The order of the low levels of HeH₃³⁺ (triangle with a tail, R = 1.5 bohr)

Two electrons move in the continuum around fixed nuclei: H(1), H(2) and He form an equilateral triangle of side R, and H(3) is a distance R beyond He, on the line from the triangle's centre, where R = 1.5. In atomic units Ĥ = h₁ + h₂ + 1/r₁₂, with h = −∇²/2 − 1/r_H(1) − 1/r_H(2) − 2/r_He − 1/r_H(3). Energies omit the nuclear repulsion, 1/1.5 + 3·2/1.5 + 2·1/2.898 ≈ 5.357. The point group is C2v, with H(1) at (0, 0.75, −1.08), H(2) at (0, −0.75, −1.08), He at (0, 0, 0.22) and H(3) at (0, 0, 1.72). Levels are numbered 1¹A₁, 2¹A₁, … in each sector. How much of their order can be proved?

Bounds are rounded outwards (lower ones down, upper ones up). Gaps come from the printed numbers.

The states of h below −0.58 are counted by the eigenvalues above 1 of its Birman–Schwinger kernel. Expanding that in 2024 Sturmians, with a bound on the rest, shows that eigenvalue number 31 is at most 0.965, so there are only 30: 13×a₁ + 7×b₂ + 7×b₁ + 3×a₂. Gaussian orbitals |i⟩ approximate those, and b₂ + 3×a₁ + 2×b₁ more allow for correlation. Bounds on their residuals prove h ≥ Σ eᵢ|i⟩⟨i| − 0.58(1 − P), where P projects on all 36. These are the main ones used below, with their radius about the centre of charge, their mean inverse distance from each kind of centre (which shows where they sit) and their e:

orbital | √⟨r²⟩ | ⟨1/r_H(1)⟩ | ⟨1/r_He⟩ | ⟨1/r_H(3)⟩ | e
1a₁ | 0.867 | 0.72 | 1.98 | 0.64 | −4.026
2a₁ | 1.56 | 0.92 | 0.82 | 0.62 | −2.620
1b₂ | 1.67 | 0.83 | 0.71 | 0.42 | −2.174
3a₁ | 2.03 | 0.49 | 0.85 | 1.03 | −2.024
1b₁ | 1.8 | 0.56 | 0.73 | 0.48 | −1.934
2b₂ | 2.3 | 0.57 | 0.55 | 0.52 | −1.443
4a₁ | 2.4 | 0.48 | 0.52 | 0.51 | −1.424
2b₁ | 2.5 | 0.45 | 0.48 | 0.46 | −1.286
5a₁ | 3.1 | 0.48 | 0.45 | 0.33 | −1.221

Without repulsion a configuration has its bare energy, the sum of its e. A state with an electron outside P is only known to lie above −4.026 − 0.58 = −4.606, a ceiling on every bound from these orbitals. Bazley's projection restores part of the repulsion: by Cauchy–Schwarz, 1/r₁₂ is at least the operator that is (Q r₁₂ Q)⁻¹ on a set Q of configurations and 0 elsewhere, so that replacement lowers every level. Here Q holds all 1296 products, and the true Ĥ in the same space gives upper bounds (29 s). Each gap is relative to the level's distance below the one-electron ion at −4.024.

level | leading configuration (uncertified) | its bare energy | lower | upper | gap
1¹A₁ | (1a₁)² 94% | −4.026 − 4.026 = −8.052 | −7.014 | −6.937 | 2.6%
1³A₁ | 1a₁ 2a₁ 98% | −4.026 − 2.620 = −6.646 | −6.059 | −6.042 | 0.84%
2¹A₁ | 1a₁ 2a₁ 93% | −4.026 − 2.620 = −6.646 | −5.898 | −5.845 | 2.9%
1³B₂ | 1a₁ 1b₂ 98% | −4.026 − 2.174 = −6.200 | −5.632 | −5.605 | 1.7%
1¹B₂ | 1a₁ 1b₂ 94% | −4.026 − 2.174 = −6.200 | −5.555 | −5.495 | 4.1%
2³A₁ | 1a₁ 3a₁ 98% | −4.026 − 2.024 = −6.050 | −5.523 | −5.506 | 1.1%
3¹A₁ | 1a₁ 3a₁ 86% | −4.026 − 2.024 = −6.050 | −5.406 | −5.346 | 4.5%
1³B₁ | 1a₁ 1b₁ 96% | −4.026 − 1.934 = −5.960 | −5.394 | −5.379 | 1.1%
1¹B₁ | 1a₁ 1b₁ 92% | −4.026 − 1.934 = −5.960 | −5.320 | −5.289 | 2.5%
3³A₁ | 1a₁ 4a₁ 94% | −4.026 − 1.424 = −5.450 | −5.012 | −4.994 | 1.9%
4¹A₁ | 1a₁ 4a₁ 90% | −4.026 − 1.424 = −5.450 | −5.006 | −4.986 | 2.1%
2³B₂ | 1a₁ 2b₂ 94% | −4.026 − 1.443 = −5.469 | −5.004 | −4.982 | 2.3%
2¹B₂ | 1a₁ 2b₂ 90% | −4.026 − 1.443 = −5.469 | −4.994 | −4.969 | 2.6%
2³B₁ | 1a₁ 2b₁ 94% | −4.026 − 1.286 = −5.312 | −4.895 | −4.880 | 1.8%
2¹B₁ | 1a₁ 2b₁ 92% | −4.026 − 1.286 = −5.312 | −4.891 | −4.875 | 1.9%
4³A₁ | 1a₁ 5a₁ 92% | −4.026 − 1.221 = −5.247 | −4.891 | −4.875 | 1.9%
5¹A₁ | 1a₁ 5a₁ 84% | −4.026 − 1.221 = −5.247 | −4.866 | −4.833 | 4.1%

The same calculation puts every other level at −4.817 or above, so exactly 9·1 + 8·3 = 33 states lie lower, counting each level's spin and spatial degeneracy. The proved order is 1¹A₁ < 1³A₁ < 2¹A₁ < 1³B₂ < {1¹B₂, 2³A₁} < {3¹A₁, 1³B₁} < 1¹B₁ < {3³A₁, 4¹A₁, 2³B₂, 2¹B₂} < {2³B₁, 2¹B₁, 4³A₁} < 5¹A₁, with overlapping enclosures in braces.

Separate Temple–Lehmann bounds with correlated Gaussians narrow 1¹A₁ to [−6.9457711, −6.9457422], 1³A₁ to [−6.044424, −6.044309], 2¹A₁ to [−5.85374, −5.85352], 1³B₂ to [−5.609426, −5.609258] and 3¹A₁ to [−5.35732, −5.35664]. That sharpens the order to 1¹A₁ < 1³A₁ < 2¹A₁ < 1³B₂ < {1¹B₂, 2³A₁} < 1³B₁ < 3¹A₁ < 1¹B₁ < {3³A₁, 4¹A₁, 2³B₂, 2¹B₂} < {2³B₁, 2¹B₁, 4³A₁} < 5¹A₁.

Where one configuration makes up at least half of both a triplet and a singlet of the same symmetry, the best of these enclosures test Hund's rule. The means are those of the pure configuration in each spin:

configuration | levels | ⟨r₁₂⟩ | ⟨1/r₁₂⟩ | singlet − triplet | lower level
1a₁ 2a₁ | 1³A₁, 2¹A₁ | 1.85, 1.51 | 0.623, 0.867 | [0.190569, 0.190904] | triplet
1a₁ 1b₂ | 1³B₂, 1¹B₂ | 1.88, 1.66 | 0.617, 0.771 | [0.054258, 0.114426] | triplet
1a₁ 3a₁ | 2³A₁, 3¹A₁ | 2.04, 1.95 | 0.563, 0.756 | [0.14868, 0.16636] | triplet
1a₁ 1b₁ | 1³B₁, 1¹B₁ | 1.91, 1.71 | 0.614, 0.758 | [0.059, 0.105] | triplet
1a₁ 4a₁ | 3³A₁, 4¹A₁ | 2.41, 2.39 | 0.481, 0.515 | [−0.012, 0.026] | undecided
1a₁ 2b₂ | 2³B₂, 2¹B₂ | 2.26, 2.23 | 0.517, 0.558 | [−0.012, 0.035] | undecided
1a₁ 2b₁ | 2³B₁, 2¹B₁ | 2.53, 2.51 | 0.460, 0.480 | [−0.011, 0.020] | undecided
1a₁ 5a₁ | 4³A₁, 5¹A₁ | 3.09, 3.06 | 0.395, 0.450 | [0.009, 0.058] | triplet